Replacing the long-range repulsion in a C₁₂H₁₀ hydrocarbon with two squares by a short-range lower bound

The molecule is C₁₂H₁₀, with the SMILES C=CC1=C(C2=CC=C2)C(=C)C1=C. Its 12 carbons, numbered in that order, have one π orbital each, and the 13 bonds are 1–2–…–8, 9–10, 11–12, 3–11, 4–9, 5–8 and 9–11. The Hamiltonian is H = −Σ tᵢⱼhᵢⱼ + U Σ nᵢ↑nᵢ↓ + Σ Vᵢⱼ(nᵢ − 1)(nⱼ − 1), where hᵢⱼ = Σσ (c†ᵢσ cⱼσ + h.c.) hops along a bond. The hopping tᵢⱼ is 2.6 eV on 1–2, 3–4, 9–10 and 11–12, 2.2 eV on 2–3, 3–11, 4–5, 4–9 and 9–11, and 2.4 eV on the other bonds, with U = 8 eV. The geometry is idealized as flat, with bonds of 1.4 Å, regular rings, radial bonds from the rings and 120° angles in the chains; 1–2–3–4 and 3–4–5–8 are trans. The last sum has each pair of atoms once. At r Å apart, Vᵢⱼ is the screened form U/(2√(1 + 0.6117r²)) rounded to 0.01 eV, which at the shortest distances gives 2.70 eV at 1.40 Å, 2.17 eV at 1.98 Å and 1.87 eV at 2.42 Å.

E₀ is the lowest energy of this finite Pariser–Parr–Pople model with 12 π electrons. How much of the repulsion can a short-range model keep, while staying below it as an operator?

Bounds are rounded outwards (lower ones down, upper ones up), and the uniform repulsion W is rounded down. Errors come from the printed numbers.

Up to one-body terms the repulsion is ½Σᵢⱼ Vᵢⱼnᵢnⱼ, with Vᵢᵢ = U. Some of its rows are:
atom 1: 8.00, 2.70, 1.87, 1.28, 1.04, 0.98, 0.79, 0.82, 1.15, 0.89, 1.53, 1.44
atom 2: 2.70, 8.00, 2.70, 1.77, 1.42, 1.32, 0.99, 1.03, 1.42, 1.03, 1.77, 1.42
atom 3: 1.87, 2.70, 8.00, 2.70, 1.77, 1.42, 1.10, 1.24, 2.17, 1.42, 2.70, 1.77
atom 4: 1.28, 1.77, 2.70, 8.00, 2.70, 1.77, 1.42, 1.77, 2.70, 1.77, 2.17, 1.42
atom 5: 1.04, 1.42, 1.77, 2.70, 8.00, 2.70, 2.17, 2.70, 1.77, 1.42, 1.42, 1.03
atom 6: 0.98, 1.32, 1.42, 1.77, 2.70, 8.00, 2.70, 2.17, 1.24, 1.03, 1.10, 0.85

Put xᵢ = nᵢ − 1, so that Σxᵢ = 0; all eigenvalues below are on such neutral vectors. If V − W is positive semidefinite on them, dropping ½x·(V − W)x can only lower the energy. This is Onsager's argument, and it leaves the repulsion W and a one-body potential. The simpler model's ground state, tried in the full H, also gives an upper bound. A uniform on-site W can be as large as V's least eigenvalue, 4.535 eV, whose charge pattern is (0.06, −0.19, 0.44, −0.49, 0.35, −0.14, 0.09, −0.14, 0.41, −0.13, −0.39, 0.13). With W = 4.53 eV, the dropped term's mean in H's numerical ground state is spread over V's eigenvectors as follows.

eigenvalue v | ⟨x²⟩ along it | ½(v − 4.53)⟨x²⟩
4.535 | 0.5364 | 0.001
4.715 | 0.4314 | 0.040
4.912 | 0.4996 | 0.095
5.065 | 0.4147 | 0.111
5.345 | 0.4885 | 0.199
5.721 | 0.3243 | 0.193
5.797 | 0.2615 | 0.166
6.759 | 0.1452 | 0.162
7.170 | 0.2023 | 0.267
8.792 | 0.0721 | 0.154
11.209 | 0.0449 | 0.150

A small semidefinite program then chooses, for each of three ranges, a W that is positive semidefinite on neutral vectors and makes that mean nearly least, and V − W ⪰ 0 is checked exactly after rounding. The longest-ranged W is not shown. The table has each entry where some W isn't 0.

atom or pair | V | W on-site | W up to one bond
1 | 8.00 | 5.65 | 6.11
2 | 8.00 | 4.57 | 5.86
3 | 8.00 | 4.40 | 5.27
4 | 8.00 | 4.80 | 5.24
5 | 8.00 | 4.02 | 4.99
6 | 8.00 | 5.07 | 5.63
7 | 8.00 | 4.65 | 6.33
8 | 8.00 | 5.01 | 5.69
9 | 8.00 | 4.00 | 5.34
10 | 8.00 | 5.83 | 6.10
11 | 8.00 | 4.31 | 5.65
12 | 8.00 | 5.59 | 6.22
1–2 | 2.70 | 0 | 0.82
2–3 | 2.70 | 0 | 0.53
3–4 | 2.70 | 0 | 0.30
3–11 | 2.70 | 0 | 0.40
4–5 | 2.70 | 0 | 0.40
4–9 | 2.70 | 0 | 0.29
5–6 | 2.70 | 0 | 0.12
5–8 | 2.70 | 0 | 0.17
6–7 | 2.70 | 0 | 0.78
7–8 | 2.70 | 0 | 0.78
9–10 | 2.70 | 0 | 0.63
9–11 | 2.70 | 0 | 0.38
11–12 | 2.70 | 0 | 0.84

Each interacting model's energy is certified by Barta's inequality in Lieb's cone of spin-reflection-positive states, in about 6.8 s. The best determinant found, which breaks spin symmetry with |n↑ − n↓| up to 0.69, gives −20.577 eV, which is 2.166 eV above the last row's upper bound. Errors are measured from that bound, as shares of this correlation energy.

W | largest eigenvalue of V − W | dropped term's mean in H's state | Σ⟨nᵢ↑nᵢ↓⟩ in the simpler model | E₀ ≥ | E₀ ≤ | lower bound's error
none (Hartree) | 11.21 | 9.286 | degenerate | −35.054 | – | 568%
uniform on-site | 6.68 | 1.538 | 1.90 | −24.409 | −22.598 | 77%
on-site | 6.46 | 1.102 | 1.84 | −23.937 | −22.639 | 55%
up to one bond | 4.48 | 0.460 | 1.77 | −23.226 | −22.719 | 22%
up to two bonds | 2.47 | 0.229 | 1.74 | −22.979 | −22.737 | 11%
all of V | 0.00 | 0.000 | 1.71 | −22.744 | −22.743 | –

Cutting V off in the fluctuations x, while keeping the one-body potential, isn't safe. Taking U alone or U and the bonds' Vᵢⱼ as W leaves least eigenvalues of −3.47 and −3.55 eV in V − W, and gives energies of about −18.867 and −22.581 eV, both above E₀.